Entropy of a four-state model with anisotropic exclusions on the square lattice

Each site of the infinite square lattice is in one of the states a, b, c, d. Neighbours along x may not form the pairs ac, ad, bb, cc or dd, and neighbours along y may not form the pairs ab, ad, bc or cc, in either order. All allowed configurations have weight 1. Bound κ = lim Z^(1/N), where Z sums these weights on a rectangle of N sites with free boundaries. The entropy per site is ln κ.

Bounds are rounded outwards (lower ones down, upper ones up). Gaps and percentages come from the printed numbers.

Let λₙ and μₙ be the growth factors of Z per row on an open strip and on a cylinder, with rows of n sites along y. Building Z column by column instead uses a matrix S that is symmetric, because the weights are mirror symmetric. Rayleigh's principle for S, with half of a strip as trial vector, gives κ^(n−m) ≥ λₙ/λₘ for odd m < n, and tr Sⁿ gives κⁿ ≤ μₙ for even n (Calkin–Wilf).

Each growth factor is the top eigenvalue of a transfer matrix T. Rows equivalent under spatial symmetry form one class, as do those joined by a slash, which continue alike. Entry (i, j) sums the weights of all rows of class j that can follow one of class i. Rows that are forbidden, or that nothing can follow, are left out.

Strip of 1, on a, b, c, d: T = [1 1 0 0; 1 0 1 1; 0 1 0 1; 0 1 1 0] has the characteristic factor x² − x − 3, so λ₁ = (1 + √13)/2 ≈ 2.3028.
Strip of 2, on aa, ac, bb, bd, cd, dd: T = [1 0 1 0 0 0; 0 0 1 1 0 0; 1 2 0 0 2 1; 0 1 0 1 1 0; 0 0 1 1 1 0; 0 0 1 0 0 0] maps (16, 17, 35, 19, 25, 11) to (51, 54, 111, 61, 79, 35), so 79/25 ≤ λ₂ ≤ 61/19. Numerically, λ₂ ≈ 3.1769. Closing it changes nothing, so μ₂ = λ₂.
Strip of 3, on aaa, aac/cdd, aca, acd, bbb, bbd, bdb, bdc, bdd, cac, cdc, dbd, dcd, ddd: T = [1 0 0 0 1 0 0 0 0 0 0 0 0 0; 0 0 0 0 1 1 0 0 0 0 0 0 0 0; 0 0 0 0 1 0 1 0 0 0 0 0 0 0; 0 0 0 0 1 0 1 1 0 0 0 0 0 0; 1 4 1 2 0 0 0 0 0 1 1 0 1 1; 0 2 0 0 0 0 0 1 1 1 1 0 0 0; 0 0 1 2 0 0 0 0 0 0 0 1 1 0; 0 0 0 1 0 1 0 0 0 0 0 1 1 0; 0 0 0 0 0 1 0 0 0 0 0 0 0 0; 0 0 0 0 1 2 0 0 0 0 0 1 0 0; 0 0 0 0 1 2 0 0 0 0 0 1 1 0; 0 0 0 0 0 0 1 2 0 1 1 0 0 0; 0 0 0 0 1 0 1 2 0 0 1 0 0 0; 0 0 0 0 1 0 0 0 0 0 0 0 0 0] maps (13, 15, 15, 20, 48, 24, 24, 21, 5, 26, 32, 26, 31, 10) to (61, 72, 72, 93, 227, 114, 112, 101, 24, 122, 153, 124, 146, 48), so 93/20 ≤ λ₃ ≤ 101/21. Numerically, λ₃ ≈ 4.7408.
Cylinder of 3, on aaa, aac/cdd, bbb, bbd, bdd, ddd: T = [1 0 1 0 0 0; 0 0 1 1 0 0; 1 6 0 0 0 1; 0 2 0 0 1 0; 0 0 0 1 0 0; 0 0 1 0 0 0] maps (26, 23, 57, 16, 5, 18) to (83, 73, 182, 51, 16, 57), so 57/18 ≤ μ₃ ≤ 16/5. Numerically, μ₃ ≈ 3.1841.
Cylinder of 4, on aaaa, aaac/cddd, acac, acdc, bbbb, bbbd, bbdd, bdbd, bdcd, bddd, cdcd, dddd: T = [1 0 0 0 1 0 0 0 0 0 0 0; 0 0 0 0 1 1 0 0 0 0 0 0; 0 0 0 0 1 2 0 1 0 0 0 0; 0 0 0 0 1 2 0 1 1 0 0 0; 1 8 2 4 0 0 0 0 0 0 2 1; 0 2 1 2 0 0 0 0 1 1 1 0; 0 0 0 0 0 0 1 0 0 0 0 0; 0 0 1 2 0 0 0 1 2 0 1 0; 0 0 0 1 0 1 0 1 2 0 1 0; 0 0 0 0 0 1 0 0 0 0 0 0; 0 0 0 0 1 2 0 1 2 0 1 0; 0 0 0 0 1 0 0 0 0 0 0 0], so μ₄ ≈ 6.3307.

Each eigenvalue lies between a Rayleigh quotient and the largest ratio (Tv)ᵢ/vᵢ of a positive vector (Collatz–Wielandt), and what follows uses those enclosures unrounded, or the exact values. The table takes the best m, and gives the least gap so far in ln κ over the entropy, Δ ≈ 0.43 per site. The time at n = 5 includes finding μ₅.
n | m | κ ≥ | κ ≤ | gap/Δ | time
2 | 1 | 1.3795 | 1.7824 | 60% | <0.01 s
3 | 1 | 1.4348 | – | 50% | <0.01 s
4 | 3 | 1.5083 | 1.5863 | 12% | 0.01 s
5 | 3 | 1.5165 | – | 10% | 0.01 s
6 | 5 | 1.5234 | 1.5557 | 4.9% | 0.06 s
7 | 5 | 1.5273 | – | 4.3% | 0.09 s
8 | 7 | 1.5288 | 1.5467 | 2.7% | 3 s
9 | 7 | 1.5316 | – | 2.3% | 4 s

Parity matters here: μ₃^(1/3) = 1.471 is below κ. Strips and cylinders with rows along x give 1.517 ≤ κ ≤ 1.559 up to n = 6.

Altogether 1.5316 ≤ κ ≤ 1.5467, so 0.4263 ≤ ln κ ≤ 0.4362. Averaging each interaction independently, like Pauling, gives κ ≈ 4 × (9/16)² = 1.2656, whose logarithm lies 44% of Δ below the lower bound.